22 + 1 unequal charges on the sphere S² with the inverse-cube repulsion 1/r³

23 classical particles lie on the unit sphere in ℝ³: 22 of kind A with charge q = 1 and 1 of kind B with charge q = 2. A pair at chord distance r has the energy qq′ times 1/r³. Enclose the lowest total energy E₀.

Bounds are rounded outwards (lower ones down, upper ones up). Unless stated otherwise, gaps come from the printed bounds.

With t = x·y = 1 − r²/2, two unit charges have f(t) = 1/(2 − 2t)^(3/2). The zonal polynomials of S² are P₁ = t, P₂ = (3t² − 1)/2, P₃ = (5t³ − 3t)/2, P₄ = (35t⁴ − 30t² + 3)/8, … By the addition theorem, Σ_ij z_i z_j P_k(t_ij) ≥ 0 for any weights z.

First take z = q. Then any h = Σ c_k P_k ≤ f with c₁, c₂, … ≥ 0 gives E₀ ≥ [576c₀ − 26h(1)]/2, as Σq = 24 and Σq² = 26. That is the Delsarte–Yudin problem for M = 288/13 ≈ 22.154 equal particles. If their low multipoles vanished, a particle's partners would have Σ t^j = M⟨t^j⟩ − 1, with the uniform average ⟨t^j⟩, that is −1, 6.3846, −1, 3.4308, −1, 2.1648, … The best h of degree m touches f at the nodes t of their Gauss or Radau rule, with weights w, and proves 13 Σ w f. The table skips some m, and uses the unrounded t and w.
m | t (w) | f(t) | lower bound
1 | −0.047 (21.15) | 0.3299 | 90
2 | −1 (5.25), 0.267 (15.9) | 0.1250, 0.5636 | 125.0
3 | −0.602 (10.43), 0.492 (10.73) | 0.1743, 0.9774 | 159.9
4 | −1 (2.29), −0.339 (10.6), 0.590 (8.27) | 0.1250, 0.2282, 1.348 | 180.0
5 | −0.796 (5.59), −0.088 (9.09), 0.655 (6.48) | 0.1469, 0.3117, 1.745 | 194.3
7 | −0.909 (2.6), −0.520 (5.88), 0.092 (7.22), 0.688 (5.46) | 0.1340, 0.1886, 0.4087, 2.027 | 201.16

A single h touches f at the same t for all pairs, whatever their charges. Instead give pairs of the kinds a and b their own h_ab = c_ab + Σ G_k[a, b] P_k ≤ f. If the matrices G_k are positive semidefinite, each multipole term T_k = ½ Σ_ij q_i q_j G_k[a_i, a_j] P_k(t_ij) is nonnegative, and E is a constant plus Σ_pairs qq′(f − h_ab) + Σ T_k. A certificate of degree 4, checked in interval arithmetic, is
h_AA = 0.8707 + 1.663 P₁ + 1.504 P₂ + 1.004 P₃ + 0.416 P₄
h_AB = 0.8174 + 1.442 P₁ + 1.213 P₂ + 0.72 P₃ + 0.256 P₄
The lone B has no pair of its own, and G_k[B, B] = 1.251, 0.979, 0.517, 0.158. The G_k pass an exact positivity test, with determinants 0.0010, 0.0010, 0.00067, 0.00019. The constant is qq′c_ab for each pair, less ½q² Σ_k G_k[a, a] for each particle:
E₀ ≥ 231 × 0.8707 + 44 × 0.8174 − 11 × 4.587 − 2 × 2.905 = 180.8303.

Semidefinite programs give the best certificates. The middle columns are the dual optimum's nearest shell with at least 0.05 partners, as t (partners), and are uncertified.
degree | A around A | A around B | lower bound | seconds
1 | −0.041 (21) | −0.082 (22) | 90 | 0.07
2 | 0.276 (15.79) | 0.219 (16.57) | 125.2 | 0.08
4 | 0.602 (8.18) | 0.524 (8.85) | 180.9 | 0.1
6 | 0.697 (5.51) | 0.599 (6.72) | 202.21 | 0.1
8 | 0.706 (5.19) | 0.618 (6.29) | 204.10 | 0.2
13 | 0.709 (5.08) | 0.616 (6.33) | 204.46 | 0.4
22 | 0.709 (5.07) | 0.616 (6.34) | 204.47 | 0.7

The best of 800 numerical descents (point group Cs) has its nearest pairs in these ranges (up to four in a row).
pairs | t (partners) | energy of all such pairs
A around A | 0.76 to 0.61 (4.91), 0.51 (0.18), 0.44 (0.18), 0.35 to −0.43 (9.18) | 180.23
A around B | 0.62 to 0.56 (6), 0.48 (1), −0.01 to −0.08 (7), −0.24 (1) | 26.18
So 204.47 ≤ E₀ ≤ 206.41. Relative to the upper bound, the gap is 2.5% with a single h of degree 7, and with matrices 56% at degree 1, 39% at 2, 12% at 4, 2.0% at 6, 1.1% at 8, 0.94% at 13 and 0.94% at 22.

From unrounded values, the last gap comes from f − h on AA pairs (50%), T₁₀ (9%), T₇ (9%), T₆ (6%) and other terms, each no larger (26% in all). In the degree-22 certificate, the top eigenvectors of G₁, G₂, …, times the charges, weight a B 1.63, 1.49, 1.34, 1.14, 0.91, 0.61, −0.07 times as much as an A, against the charge ratio 2.